Two-electron density-matrix bounds for the azidyl radical (N₃), (11e, 10o)

The model geometry is linear, with these bond lengths in Å: N1–N2, N2–N3 1.17. H is the Coulomb Hamiltonian of 11 electrons in the 10 natural orbitals of a ²B₂g CASSCF/cc-pVDZ solution, with 5 inner orbitals (3 ag, 2 b₁u) kept full. This finite model is defined by its integrals in double precision, and its lower bounds say nothing about the continuum.

Orbitals (D2h labels; main atomic weights):
1 (ag): σ(N–N); N1/N3 2p 51%, N2 2s 47%
2 (b₁u): σ(N–N); N1/N3 2p 53%, N2 2p 45%
3 (b₂u): π(N–N); N2 2p 59%, N1/N3 2p 41%
4 (b₃u): π(N–N); N2 2p 61%, N1/N3 2p 39%
5 (b₃g), 6 (b₂g): nonbonding π; N1/N3 2p 99%
7 (b₂u): π*(N–N); N1/N3 2p 59%, N2 2p 41%
8 (b₃u): π*(N–N); N1/N3 2p 60%, N2 2p 39%
9 (ag): σ*(N–N); N2 2s 45%, N1/N3 2p 42%
10 (b₁u): σ*(N–N); N2 2p 39%, N1/N3 2p 36%

The determinant Φ with occupations |2222210000⟩ and unpaired spins up lies at −163.2311 hartree. E is H's lowest doublet eigenvalue, in millihartree (mEh) from there, and −E will be called the correlation energy. How closely does each positivity condition bound E, and what does it forbid?

Energy bounds are rounded outwards (lower ones down, upper ones up). The gaps and percentages that follow come from the printed numbers, and are rounded down where marked ≥.

⟨H⟩ is linear in the one- and two-electron density matrices (the moments), so its minimum under conditions that every state obeys is a lower bound, here certified in interval arithmetic. The minimizing moments are called the optimum. With annihilators a, occupations n = a†a and their total N, ⟨B†B⟩ ≥ 0 for any linear combination B of monomials aa (D), a†a† (Q) or a†a (G). For aaa (T1) or a†aa (T2), the three-electron terms cancel in ⟨B†B + BB†⟩ ≥ 0. With S_z = S = 1/2, the sum rules are ⟨X(N↑ − 6)⟩ = ⟨X(N↓ − 5)⟩ = ⟨XS₊⟩ = 0 for X = 1 or a†a. They fix 15 ↑↑, 30 ↑↓ and 10 ↓↓ electron pairs, and 6, 20 and 10 hole pairs. The 1,048 distinct moments fill blocks of these sizes.
operators | Ag | B₁g | B₂g | B₃g | Au | B₁u | B₂u | B₃u
D, Q, ΔS_z = 0 | 18 | 10 | 12 | 12 | 8 | 16 | 12 | 12
D, Q, ΔS_z = ±1 | 4 | 5 | 6 | 6 | 4 | 8 | 6 | 6
G, ΔS_z = 0 | 36 | 20 | 24 | 24 | 16 | 32 | 24 | 24
G, ΔS_z = ±1 | 18 | 10 | 12 | 12 | 8 | 16 | 12 | 12
T1, ΔS_z = ±1/2 | 60 | 54 | 57 | 57 | 54 | 60 | 54 | 54
T1, ΔS_z = ±3/2 | 14 | 18 | 16 | 16 | 18 | 14 | 12 | 12
T2, ΔS_z = ±1/2 | 200 | 162 | 181 | 181 | 162 | 200 | 182 | 182
T2, ΔS_z = ±3/2 | 60 | 54 | 57 | 57 | 54 | 60 | 54 | 54

H couples Φ by V = 152 mEh to a function with occupations |2221210100⟩ that lies Δ = 741 above it, so those two alone reach about Δ/2 − √(V² + Δ²/4) = −30. Full CI (3,460 ²B₂g functions) gives a state Ψ with the leading weights |2222210000⟩ 0.885, |2221210100⟩ 0.020, |2222012000⟩ 0.015, |2222101100⟩ 0.011, |2221121000⟩ 0.0089, |2211211100⟩ 0.0072 and occupations 1.983, 1.973, 1.972, 1.934, 1.933, 0.996, 0.093, 0.071, 0.029, 0.015. Another doublet lies only about 3.9 mEh higher, so an optimum may resemble a mixture of states more than Ψ. Ψ proves E ≤ −214.46 and is numerically exact, so a lower bound's gap to that is its own slack. Among cheaper upper bounds, CISD (92 functions) gives −192, CISDT (499 functions) gives −203.5 and CISDTQ (1,477 functions) gives −213.68, with excitations counted by orbital occupations.

In the ladder, Pauli caps each spin orbital at one electron. An eigenvalue is the least value of a condition's mean square over B with coefficients of norm 1, and the last column has those below −10⁻⁵ of the next two conditions, at each optimum.
conditions | E ≥ | gap | gap over −E | seconds | eigenvalues
D | −11875 | 11660.54 | 5437% | 1.2 | Q −4.4, G −25
D+Pauli | −7873 | 7658.54 | 3571% | 0.9 | Q −1.0, G −8.4
DQ | −1800 | 1585.54 | 739% | 1.0 | G −1.8, T1 −0.43
DG | −276.0 | 61.54 | 29% | 1.4 | Q −0.044, T1 −0.041
DQG | −260.5 | 46.04 | 21% | 1.8 | T1 −0.024, T2 −0.031
DQG+T1 | −237.9 | 23.44 | 11% | 6.9 | T2 −0.010
DQG+T2 | −217.45 | 2.99 | 1.4% | 26 | T1 −0.0012
DQG+T1+T2 | −217.42 | 2.96 | 1.4% | 31 | –

D alone lets orbital 2 [σ(N–N)] hold 5.29 electrons, and Pauli closes 34% of the D gap.

The D+Pauli optimum violates Q, for example on orbital 2 [σ(N–N)]. For B = a†₂↑a†₂↓, B†B = (1−n₂↑)(1−n₂↓) = 1 − n₂↑ − n₂↓ + n₂↑n₂↓ has the mean 0.003 in Ψ, but −0.997 in that optimum. In all, Q closes 79% of the D+Pauli gap. Imposing this inequality alone gives E ≥ −7818, or 0.9% of the gain from Q.

The DQ optimum violates G, for example on orbitals 7, 8 [π*(N–N)]. For B = a†₇↓a₈↓, B†B = (1−n₇↓)n₈↓ = n₈↓ − n₇↓n₈↓ has the mean 0.018 in Ψ, but −0.226 in that optimum. In all, G closes 97% of the DQ gap. Imposing this inequality alone gives E ≥ −1797, or 0.2% of the gain from G. All of G on these 2 orbitals gives E ≥ −1794, or 0.4% of that gain.

The DG optimum violates Q, for example on orbitals 5, 6 [nonbonding π]. For B = a†₅↑a†₆↑, B†B = (1−n₅↑)(1−n₆↑) = 1 − n₅↑ − n₆↑ + n₅↑n₆↑ has the mean 0.006 in Ψ, but −0.009 in that optimum. In all, Q closes 25% of the DG gap. Imposing this inequality alone gives E ≥ −275.8, or 1.3% of the gain from Q. All of Q on these 2 orbitals gives E ≥ −275.8, or 1.3% of that gain.

The DQG optimum violates T1, for example on orbitals 4 [π(N–N)], 6 [nonbonding π] and 8 [π*(N–N)]. For B = a₈↓a₆↓a₄↓ (braces are anticommutators), {B†, B} = n₄↓n₆↓n₈↓ + (1−n₄↓)(1−n₆↓)(1−n₈↓) = 1 − n₄↓ − n₆↓ − n₈↓ + n₄↓n₆↓ + n₄↓n₈↓ + n₆↓n₈↓ has the mean 0.002 in Ψ, but −0.023 in that optimum. In all, T1 closes 49% of the DQG gap. Imposing this inequality alone gives E ≥ −259.1, or 6.2% of the gain from T1. All of T1 on these 3 orbitals gives E ≥ −258.4, or 9.3% of that gain.

The DQG optimum violates T2, for example on orbitals 5, 6 [nonbonding π] and 7, 8 [π*(N–N)]. Take B₁ = a†₆↑a₅↓a₅↑ and B₂ = a†₈↑a₇↑a₅↓.
rounded mean of | Ψ | DQG
{B₁†, B₁} = n₅↑n₅↓(1−n₆↑) + (1−n₅↑)(1−n₅↓)n₆↑ = n₆↑ + n₅↑n₅↓ − n₅↑n₆↑ − n₅↓n₆↑ | 0.034 | 0.048
{B₂†, B₂} = n₅↓n₇↑(1−n₈↑) + (1−n₅↓)(1−n₇↑)n₈↑ | 0.029 | 0.002
{B₁†, B₂} = −[n₅↓ + (1−n₅↓)]a†₅↑a†₈↑a₇↑a₆↑ = −a†₅↑a†₈↑a₇↑a₆↑ | 0.022 | 0.037
In the last column the cross term's size exceeds the Cauchy–Schwarz limit √(0.048×0.002) = 0.010. For B = B₁ − B₂, ⟨B†B + BB†⟩ = 0.048 + 0.002 − 2×0.037 = −0.024, against 0.019 in Ψ. In all, T2 closes 94% of the DQG gap. Imposing this 2×2 block alone gives E ≥ −260.3, or 0.5% of the gain from T2. All of T2 on these 4 orbitals gives E ≥ −259.3, or 2.8% of that gain.

The DQG+T1 optimum violates T2, for example on orbitals 1 [σ(N–N)], 4 [π(N–N)], 6 [nonbonding π], 8 [π*(N–N)] and 9 [σ*(N–N)]. Take B₁ = a†₉↓a₆↑a₁↑, B₂ = a†₈↓a₆↑a₄↑ and B₃ = a†₄↓a₈↑a₆↑.
rounded mean of | Ψ | DQG+T1
{B₁†, B₁} = n₁↑n₆↑(1−n₉↓) + (1−n₁↑)(1−n₆↑)n₉↓ = n₉↓ + n₁↑n₆↑ − n₁↑n₉↓ − n₆↑n₉↓ | 0.9501 | 0.9427
{B₂†, B₂} = n₄↑n₆↑(1−n₈↓) + (1−n₄↑)(1−n₆↑)n₈↓ | 0.9371 | 0.9311
{B₃†, B₃} = (1−n₄↓)n₆↑n₈↑ + n₄↓(1−n₆↑)(1−n₈↑) | 0.0105 | 0.0090
{B₁†, B₂} = −[n₆↑ + (1−n₆↑)]a†₁↑a†₈↓a₉↓a₄↑ = −a†₁↑a†₈↓a₉↓a₄↑ | 0.0033 | 0.0044
{B₁†, B₃} = [n₆↑ + (1−n₆↑)]a†₁↑a†₄↓a₉↓a₈↑ = a†₁↑a†₄↓a₉↓a₈↑ | −0.0243 | −0.0347
{B₂†, B₃} = [n₆↑ + (1−n₆↑)]a†₄↑a†₄↓a₈↓a₈↑ = a†₄↑a†₄↓a₈↓a₈↑ | −0.0840 | −0.0906
For B = B₁ + 2B₂ + 19B₃, the last column gives ⟨B†B + BB†⟩ = 0.9427 + 4×0.9311 + 361×0.0090 + 4×0.0044 − 38×0.0347 − 76×0.0906 = −0.2705, against 1.1948 in Ψ. In all, T2 closes 87% of the DQG+T1 gap. Imposing this 3×3 block alone gains next to nothing. All of T2 on these 5 orbitals gains next to nothing.

The optima's moments, here and above, are uncertified. In this selection, n with no arrow counts both spins, and S is an orbital's spin.
rounded mean of | Ψ | DQG+T1+T2 | DQG+T1 | DQG | DQ
n₁ | 1.983 | 1.982 | 1.979 | 1.976 | 1.515
n₂ | 1.973 | 1.973 | 1.970 | 1.971 | 1.396
n₃ | 1.972 | 1.963 | 1.948 | 1.941 | 1.563
n₄ | 1.934 | 1.936 | 1.936 | 1.937 | 1.557
n₅ | 1.933 | 1.775 | 1.597 | 1.498 | 1.225
n₆ | 0.996 | 1.148 | 1.321 | 1.408 | 1.205
n₇ | 0.093 | 0.096 | 0.101 | 0.106 | 0.634
n₈ | 0.071 | 0.080 | 0.094 | 0.108 | 0.593
n₉ | 0.029 | 0.030 | 0.036 | 0.036 | 0.783
n₁₀ | 0.015 | 0.015 | 0.016 | 0.021 | 0.530
a†₇↑a†₇↓a₅↓a₅↑ | −0.126 | −0.107 | −0.099 | −0.095 | −0.258
a†₈↑a†₈↓a₄↓a₄↑ | −0.084 | −0.084 | −0.091 | −0.095 | −0.256
a†₇↑a†₇↓a₃↓a₃↑ | −0.064 | −0.068 | −0.085 | −0.090 | −0.221
S₅·S₇ | −0.020 | −0.019 | −0.016 | −0.013 | 0.030
S₄·S₆ | −0.011 | −0.011 | −0.010 | −0.015 | −0.082

So −217.42 ≤ E ≤ −214.46. CISD provably holds at least 192/260.5 ≥ 73.7% of the correlation energy by DQG, and 192/217.42 ≥ 88.3% by DQG+T1+T2.